The low levels of He₂H₆⁹⁺ as a piece of the square lattice

Nuclei 1–8, of charges 2, 1, 1, 1, 1, 2, 1, 1, are fixed in the xy plane at (0,0), (0,1), (0,2), (1,2), (2,2), (3,0), (3,1) and (3,2), in units of 0.6. An electron in ℝ³, at distances r₁, …, r₈ from them, has H = −½Δ − 2/r₁ − 1/r₂ − 1/r₃ − 1/r₄ − 1/r₅ − 2/r₆ − 1/r₇ − 1/r₈ in atomic units. Which levels lie below −5.12, and in what order?

Bounds are rounded outwards (lower ones down, upper ones up). Gaps come from the printed bounds.

The point group C₂v makes the sites within {1,6}, {2,7}, {3,8} and {4,5} equivalent. Its 4 symmetry sectors are named here by a function that belongs to each, about the centroid, (s) being the invariant one. The second level of (s) is called 2(s). One s orbital on each of the 8 sites spans 4×(s) and 4×(x), and the 24 p orbitals span 8×(s), 8×(x), 4×(z) and 4×(xz).

The table gives the distances Rᵢⱼ and, from their unrounded values, the potential of the other charges Zⱼ and ⟨H⟩ (rounded up) in each nucleus's own 1s orbital.
site | to 1 | to 2 | to 3 | to 4 | to 5 | to 6 | to 7 | to 8 | Σ Zⱼ/Rᵢⱼ | 1s energy
1 | 0 | 0.6 | 1.2 | 1.34 | 1.70 | 1.8 | 1.90 | 2.16 | 5.94 | −7.55
2 | 0.6 | 0 | 0.6 | 0.849 | 1.34 | 1.90 | 1.8 | 1.90 | 9.06 | −6.48
3 | 1.2 | 0.6 | 0 | 0.6 | 1.2 | 2.16 | 1.90 | 1.8 | 7.84 | −6.11
4 | 1.34 | 0.849 | 0.6 | 0 | 0.6 | 1.70 | 1.34 | 1.2 | 8.76 | −6.62

By Birman–Schwinger, the levels below −(3.2)²/2 are as many as the eigenvalues above 3.2 of Σ ZᵢPᵢₙ/n, where Zᵢ is site i's charge and Pᵢₙ projects on its shell n of Sturmians (hydrogen orbitals with exponent 3.2) in the inner product of −½Δ + 5.12. Past shell N, replacing 1/n by 0 can only lower that count, and by 1/(N+1) only raise it. The larger count is finite once 10/(N+1) < 3.2, from N = 3 on. Interval arithmetic gives these numbers of levels in each sector, and of states in all:
N | (s) | (x) | (z) | others | states | time
2 | ≥1 | ≥0 | ≥0 | ≥0 | ≥1 | 10 ms
3 | 1–5 | 1–3 | 0–1 | 0–1 | 2–10 | 30 ms
4 | 2–3 | 1–2 | 1 | 0 | 4–6 | 30 ms
6 | 3 | 2 | 1 | 0 | 6 | 90 ms
So exactly 6 states, not counting spin, lie below −5.12.

Moving the exponent from 3.2 until a count changes encloses each level E.
level | N=4 (0.1 s) | N=6 (0.3 s) | N=10 (1.9 s) | functions | last gap/(−E)
1(s) | [−9.24, −8.42] | [−9.08, −8.93] | [−9.041, −9.017] | 880 | 0.3%
2(s) | [−7.60, −6.12] | [−7.25, −6.93] | [−7.171, −7.116] | 880 | 0.8%
3(s) | [−5.8, −4.1] | [−5.53, −5.29] | [−5.483, −5.458] | 880 | 0.5%
1(x) | [−8.53, −6.84] | [−8.21, −7.91] | [−8.136, −8.085] | 880 | 0.6%
2(x) | [−6.60, −4.17] | [−6.1, −5.6] | [−5.976, −5.900] | 880 | 1%
1(z) | [−5.64, −5.14] | [−5.571, −5.514] | [−5.5615, −5.5573] | 660 | 0.08%
Of 11 pairs of levels in different sectors, these columns order 5, 10 and 11. N = 10 proves 1(s) < 1(x) < 2(s) < 2(x) < 1(z) < 3(s).

The first excitation, to 1(x), costs between 0.881 and 0.956.

With all lengths times 0.5, N = 10 gives 1(s) in [−15.081, −15.067], 1(x) in [−11.51, −11.48], 2(s) in [−9.677, −9.654], 2(x) in [−6.345, −6.306], 1(z) in [−7.9792, −7.9766] and 3(s) in [−6.5931, −6.5862]. So on the way 2(x) crosses 1(z) and 2(x) crosses 3(s).